A Robin wall in a linear-plus-cubic potential

(a) A particle on x > 0, with ψ′(0) = −(3/2)ψ(0), has H = −d²/dx² + V with V = x³/4 + x/2 (ħ²/2m = 1). Enclose its lowest energy E₀.
(b) As in (a), with V = x³/2 + x/2.

Bounds are rounded outwards (lower ones down, upper ones up). Gaps and percentages come from the rounded numbers as printed.

(a) The energy is ∫(ψ′² + Vψ²) − (3/2)ψ(0)². Completing the square with any W gives ∫((ψ′ + Wψ)² + Uψ²), with U = V + W′ − W², plus a boundary term. The boundary term is (W(0) − 3/2)ψ(0)², so W(0) = 3/2 gives E₀ ≥ inf U.

For W = 3/2, U = x³/4 + x/2 − 9/4, and
  U + 9/4 = x³/4 + x/2 ≥ 0
so E₀ ≥ −9/4 = −2.25.

With W = 3/2 + ax, inf U is largest near a = 0.185. For W = 3/2 + x/5, U = x³/4 + x/2 + 1/5 − (x²/25 + 3x/5 + 9/4), and
  U + 25/12 = x³/4 − x²/25 − x/10 + 1/30 = (x − 1/3)²(x/4 + 7/240) + (39/400)(x − 5/9)² ≥ 0
so E₀ ≥ −25/12 > −2.0834.

Upper bound. In this form of the energy a trial state needs no condition at 0. Take ψ = (1 + 5x/6)φ with φ = e^(−9x/4), so that ψ′/φ = −15x/8 − 17/12. Averaging over the normalized φ², ⟨xⁿ⁺¹⟩/⟨xⁿ⟩ = 2(n + 1)/9, so ⟨x⟩ = 2/9, ⟨x²⟩ = 8/81, ⟨x³⟩ = 16/243, ⟨x⁴⟩ = 128/2187 and ⟨x⁵⟩ = 1280/19683. Then
  norm = ⟨25x²/36 + 5x/3 + 1⟩ = 50/729 + 10/27 + 1 = 1049/729
  kinetic = ⟨225x²/64 + 85x/16 + 289/144⟩ = 25/72 + 85/72 + 289/144 = 509/144
  potential = ⟨25x⁵/144 + 5x⁴/12 + 43x³/72 + 5x²/6 + x/2⟩ = 2000/177147 + 160/6561 + 86/2187 + 20/243 + 1/9 = 47549/177147
Also ψ(0)²/∫φ² = 9/2, so E₀ ≤ (509/144 + 47549/177147 − 27/4)/(1049/729) < −2.0479.

So −2.0834 ≤ E₀ ≤ −2.0479, a gap of 18% of the height above the sum of min V and the bare contact level (0.200). Numerically (uncertified) E₀ ≈ −2.05042. On the same scale the lower bounds −2.2500 and −2.0834 miss it by 100% and 16%, and the upper by 1.3%.

(b) The boundary term is (W(0) − 3/2)ψ(0)², so W(0) = 3/2 gives E₀ ≥ inf U.

For W = 3/2, U = x³/2 + x/2 − 9/4, and
  U + 9/4 = x³/2 + x/2 ≥ 0
so E₀ ≥ −9/4 = −2.25.

With W = 3/2 + ax, inf U is largest near a = 0.208. For W = 3/2 + x/5, U = x³/2 + x/2 + 1/5 − (x²/25 + 3x/5 + 9/4), and
  U + 83/40 = x³/2 − x²/25 − x/10 + 1/40 = (x − 1/3)²(x/2 + 104/465) + (54/775)(x − 5/108)² ≥ 0
so E₀ ≥ −83/40 = −2.075.

Upper bound. Take ψ = (1 + 3x/4)φ with φ = e^(−9x/4), so that ψ′/φ = −27x/16 − 3/2. Averaging over the normalized φ², ⟨xⁿ⁺¹⟩/⟨xⁿ⟩ = 2(n + 1)/9, so ⟨x⟩ = 2/9, ⟨x²⟩ = 8/81, ⟨x³⟩ = 16/243, ⟨x⁴⟩ = 128/2187 and ⟨x⁵⟩ = 1280/19683. Then
  norm = ⟨9x²/16 + 3x/2 + 1⟩ = 1/18 + 1/3 + 1 = 25/18
  kinetic = ⟨729x²/256 + 81x/16 + 9/4⟩ = 9/32 + 9/8 + 9/4 = 117/32
  potential = ⟨9x⁵/32 + 3x⁴/4 + 25x³/32 + 3x²/4 + x/2⟩ = 40/2187 + 32/729 + 25/486 + 2/27 + 1/9 = 1307/4374
Also ψ(0)²/∫φ² = 9/2, so E₀ ≤ (117/32 + 1307/4374 − 27/4)/(25/18) < −2.012.

So −2.075 ≤ E₀ ≤ −2.012, a gap of 27% of the height above the sum of min V and the bare contact level (0.232). Numerically (uncertified) E₀ ≈ −2.0176. On the same scale the lower bounds −2.250 and −2.075 miss it by 100% and 25%, and the upper by 2.4%.